The ground-state spin of spins 5/2 on a triangular antiprism

All 6 sites have spin s = 5/2. H = Σ J Sᵢ·Sⱼ over 12 bonds:
J = 3 on 1–2, 1–3, 2–3, 4–5, 4–6, 5–6
J = 2 on 1–4, 1–5, 2–5, 2–6, 3–4, 3–6
Without diagonalizing, which total spin from 0 to 15 has the least energy E(S)? M is the total Sᶻ.

Bounds are rounded outwards (lower ones down, upper ones up). Differences and the percentage come from the printed bounds.

Lieb–Mattis fails on the loop 1–2–3–1, with its 3 antiferromagnetic bonds. A best collinear state turns 2, 4 down and frustrates 1–3, 1–5, 3–6, 5–6, for an energy −187.5 + 2×62.5 = −62.5 and |M| = 5. Others tie with it at |M| = 0.

S(A) sums the spins on the sites A, and a ⊗ b → c gives the sizes of two spins and of their sum. In a coupled state Sᵢ acts as gᵢS(A) (projection theorem), with g = 1 at first. Joining A to B adds the energy K times the product S(A)·S(B), where K = Σ J gᵢgⱼ over the bonds between them:
  Align S(1,6) to 5: g = 1/2.
  Align S(2,4) to 5: g = 1/2.
  Align S(3,5) to 5: g = 1/2.
  S(1,6) with S(3,5), 5 ⊗ 5 → 5: product (30 − 30 − 30)/2 = −15, K = 2×3×(1/2)×(1/2) + 2×2×(1/2)×(1/2) = 2.5, energy −37.5; g scales by 1/2 and 1/2.
  S(1,3,5,6) with S(2,4), 5 ⊗ 5 → 0: product (0 − 30 − 30)/2 = −30, K = 4×3×(1/4)×(1/2) + 4×2×(1/4)×(1/2) = 2.5, energy −75.
So min E ≤ −37.5 − 75 = −112.5, with S = 0. A matrix-product state certifies E(0) ≤ −112.93. Any sector with a lower bound above that is out.

Split H − 7.5M into solvable pieces, whose minima add up to a lower bound. M′ is a piece's own M:
  S(1,2,3)² − 3M′ is least at spin 1/2: 0.75 − 3×(1/2) = −0.75; likewise S(4,5,6)²
  0.5 S(1,2,5)² − 1.5M′ is least at spin 1/2: 0.5×0.75 − 1.5×(1/2) = −0.375; likewise S(1,3,4)², S(1,4,5)², S(2,3,6)², S(2,5,6)² and S(3,4,6)²
Bonds in several pieces get their full J: 2 + 1 = 3 on 1–2; 2×1 = 2 on 1–4 (and bonds equivalent by symmetry). The pieces' fields total 3 + 3×1.5 = 7.5 on every site. Subtract the squares' s(s+1) terms, 131.25. The sum is −2×0.75 − 6×0.375 − 131.25 = −135, so at M = S, E(S) ≥ −135 + 7.5S. That reaches −112.93 at S ≈ 2.94, and excludes S ≥ 3.

A moment bound minimizes ⟨H⟩ requiring only ⟨O†O⟩ ≥ 0 for spin polynomials O of a given degree (at degree 3, scalars and vectors on connected sites), and that S² acts as S(S+1) in the moments used. Optimality adds two facts about a sector's lowest state: ⟨[H, Sᵢ·Sⱼ×Sₖ]⟩ = 0, and ⟨[O, [H, O]]⟩ ≥ 0 for O = Σ c Sᵢ·Sⱼ. Certified bounds on E(S) (costs are for S = 0), with a dash where one wasn't run:
S | multiplets | degree 1 (3 moments, <0.1 s) ≥ | degree 2 (20, <0.1 s) ≥ | + optimality (20, <0.1 s) ≥ | + degree 3 (91, 2 s) ≥ | trial ≤
0 | 111 | −131.26 | −113.16 | −113.16 | −112.94 | −112.93
1 | 315 | −128.76 | −110.66 | −110.65 | −110.44 | −110.43
2 | 475 | −123.76 | −105.64 | – | – | –
3 | 575 | −116.26 | −98.13 | – | – | –
The spins not listed are already excluded.

Degree 1 removes none; degree 2 removes S = 1 and 2. E(0) is enclosed to 0.01 (0.0089% of 112.93). So the ground state has S = 0. The lowest level of another spin lies between −110.44 + 112.93 = 2.49 and −110.43 + 112.94 = 2.51 higher.

Uncertified, symmetrized ⟨Sᵢ·Sⱼ⟩ at S = 0 in the last relaxation (trial state in brackets), for one bond of each symmetry class: −3.88 (−3.88) on 1–2, −3.59 (−3.59) on 1–4.